Ground-state phase diagram of the Ising model on the chain

The infinite chain has a site at every integer x, and R is the distance between two sites. Each site has a spin σ = ±1, and H = Σ J σᵢσⱼ + Σ Y σᵢσⱼσₖσₗ, counting each pair once, with couplings labelled by symmetry class. Y acts on every image of the straight row −1, 0, 1, 2 (1 per site).

class | R² | example | pairs per site
1 | 1 | 0 to 1 | 1
2 | 4 | 0 to 2 | 1

Bound the ground-state energy per site, E₀, for all real J₁, J₂ and Y.

With spatial averages C = ⟨σᵢσⱼ⟩ and U = ⟨σᵢσⱼσₖσₗ⟩, the energy per site is E = J₁C₁ + J₂C₂ + YU. An inequality that holds in every state of a small cluster can be averaged over all the cluster's symmetry images. That makes it a linear constraint on these moments in any configuration, periodic or not. Below, a, b, c, … are the values on a cluster's sites, in order, and brackets give the classes of their pairs.

On the straight row a at 0, b at 1, c at 2 [ab, bc in class 1; ac in 2], ⟨(a−b+c)²⟩ = 3 − 4C₁ + 2C₂ ≥ 1, as the sum is odd, so L₁ = 1 − 2C₁ + C₂ ≥ 0.
On the sites of L₁, (a+b+c)² ≥ 1 gives L₂ = 1 + 2C₁ + C₂ ≥ 0.
On the straight row a at −1, b at 0, c at 1, d at 2, add these lines, whose means follow the arrows:
  −(ab + cd) → −2C₁
  abcd → U
Over 2⁴ states the least sum is −1, so L₃ = 1 − 2C₁ + U ≥ 0.
On the sites of L₃, add:
  −(ac + bd) → −2C₂
  abcd → U
Over 2⁴ states the least sum is −1, so L₄ = 1 − 2C₂ + U ≥ 0.
On the sites of L₃, add:
  ac + bd → 2C₂
  abcd → U
Over 2⁴ states the least sum is −1, so L₅ = 1 + 2C₂ + U ≥ 0.
On the sites of L₃, add:
  ab + cd → 2C₁
  abcd → U
Over 2⁴ states the least sum is −1, so L₆ = 1 + 2C₁ + U ≥ 0.

These, with the obvious 1 − U ≥ 0, enclose a polytope with 6 vertices. As E is linear, its least value at a vertex bounds E₀ from below.

vertex | k with Lₖ = 0 | C₁ | C₂ | U | E
I | 1, 3, 4 | 1 | 1 | 1 | J₁ + J₂ + Y
II | 2, 4, 6 | −1 | 1 | 1 | J₂ + Y − J₁
III | 2, 5, 6 | −1/3 | −1/3 | −1/3 | (−J₁ − J₂ − Y)/3
IV | 3, 4, 5, 6 | 0 | 0 | −1 | −Y
V | 1, 2, 5 | 0 | −1 | 1 | Y − J₂
VI | 1, 3, 5 | 1/3 | −1/3 | −1/3 | (J₁ − J₂ − Y)/3

Periodic structures realize these:
I: σ = +1 everywhere.
II: σ = −1 only where x ≡ 0 mod 2 (2-site cell).
III: σ = −1 only where x ≡ 0 mod 3 (3-site cell).
IV: σ = +1 only where x ≡ 0 mod 4 (4-site cell).
V: σ = −1 only where x ≡ 0, 1 mod 4 (4-site cell).
VI: σ = −1 only where x ≡ 0, 1, 2 mod 6 (6-site cell).

As all 6 are realized, the bound is always exact. A realized vertex is a ground state wherever no adjacent vertex (in brackets) is lower:
I: J₁ ≤ 0 (II), J₁ + J₂ + 2Y ≤ 0 (IV), J₁ + 2J₂ ≤ 0 (V), J₁ + 2J₂ + 2Y ≤ 0 (VI).
II: J₁ ≥ 0 (I), J₁ ≥ 2J₂ + 2Y (III), J₁ ≥ J₂ + 2Y (IV), J₁ ≥ 2J₂ (V).
III: 2J₂ + 2Y ≥ J₁ (II), J₁ + J₂ ≥ 2Y (IV), J₁ + 4Y ≥ 2J₂ (V).
IV: J₁ + J₂ + 2Y ≥ 0 (I), J₂ + 2Y ≥ J₁ (II), 2Y ≥ J₁ + J₂ (III), J₁ + 2Y ≥ J₂ (VI).
V: J₁ + 2J₂ ≥ 0 (I), 2J₂ ≥ J₁ (II), 2J₂ ≥ J₁ + 4Y (III), J₁ + 2J₂ ≥ 4Y (VI).
VI: J₁ + 2J₂ + 2Y ≥ 0 (I), J₂ ≥ J₁ + 2Y (IV), 4Y ≥ J₁ + 2J₂ (V).

The last table starts from the box in which each moment has its own range, and admits the Lₖ by cluster size. It counts the region's vertices and those that a structure realizes. The searches whose results were kept took 0.3 s.

inequalities | vertices | realized | relative volume
none | 8 | 2 | 4.50
up to 3 sites | 6 | 3 | 2.25
up to 4 sites | 6 | 6 | 1.00